Extinction rate of a population with one-way infection and death by isolation

Each site of an infinite chain is empty (0) or holds a particle (1). Strings of adjacent sites change as follows:
1 → 0 at rate 1
10 → 11 at rate 1.5
010 → 000 at rate 1
Bound the gap α above the empty state: the supremum of the rates at which the mean particle number decays exponentially from every finite start.

Bounds are rounded outwards (lower ones down, upper ones up). Percentages come from the printed bounds.

Let [w] count the occurrences of a pattern w, with * for any site, and let a prime denote the expected rate of change. Empty sites can be eliminated, as in [10] = [1] − [11]. Then
[1]′ = −0.5[1] + 0.5[11] − [111]
[11]′ = 1.5[1] − 3.5[11] + 1.5[1*1] − 1.5[111]
[1*1]′ = 1.5[11] − 4[1*1] + 0.5[111] + 1.5[1**1] + [1*11] − 0.5[11*1] − 2[1111]
[111]′ = 1.5[11] + 1.5[1*1] − 6[111] + 1.5[1*11] − 1.5[1111]

Lower bounds. These equations need not close. It is enough to find a combination F, at least a multiple of the particle number, with F′ ≤ −γF in every finite configuration; then α ≥ γ.
- F = [1] has F′ = −0.5[1] + 0.5[11] − [111]. On the configurations 1, 11, 101, 111, 1001, 1011, 1101, 1111, −F′/F is 0.50, 0.25, 0.50, 0.50, 0.50, 0.33, 0.33, 0.63. In general −F′ − 0.25F = 0.25[010] + 0.75[111] ≥ 0, so α ≥ 0.25.
- F = 50[1] + 2[11] − 3[1*1] − 10[111] = 39[1] + 8[01] + 3[001] + 13[011] has F′ = −22[1] − 1.5[11] + 5.5[111] − 4.5[1**1] − 18[1*11] + 1.5[11*1] + 21[1111]. On the configurations 1, 11, 101, 111, 1001, 1011, 1101, 1111, −F′/F is 0.44, 0.45, 0.45, 0.45, 0.49, 0.60, 0.47, 0.45. In general −F′ − 0.44F = 0.62[11] + 1.32[101] + 0.22[111] + 4.5[1001] + 22.5[1011] + 3[1101] ≥ 0, so α ≥ 0.44.

Upper bounds. Ending the process once its particles span more than 3 sites only speeds the decay. The shapes 1, 11, 101, 111 then have the generator G = [[−3.5,1.5,0,0], [2,−3.5,0,1.5], [4,0,−7,1.5], [0,2,1,−4.5]]. The vector f = (16, 26, 16, 20) has −Gf = (17, 29, 18, 22) ≤ 1.13f, so α ≤ 1.13. Widths 2, 4, 6, 9, 12 with f optimized give 1.77, 0.800, 0.574, 0.490, 0.4728 (the last in 4 s).

An F with F′ ≥ −γF likewise gives α ≤ γ. Linear programs over the patterns up to each length, verified in integers, give:
length | α ≥ | α ≤ | seconds
1 | 0.250 | 1.00 | 0.2
2 | 0.250 | 0.863 | 0.2
3 | 0.448 | 0.596 | 0.2
4 | 0.4629 | 0.533 | 0.3
5 | 0.4667 | 0.503 | 0.3
6 | 0.4677 | 0.488 | 0.7
8 | 0.4682 | 0.4747 | 11

So 0.4682 ≤ α ≤ 0.4728, a width of 0.97% of the upper bound. Counts of single sites reach 53% of the upper bound.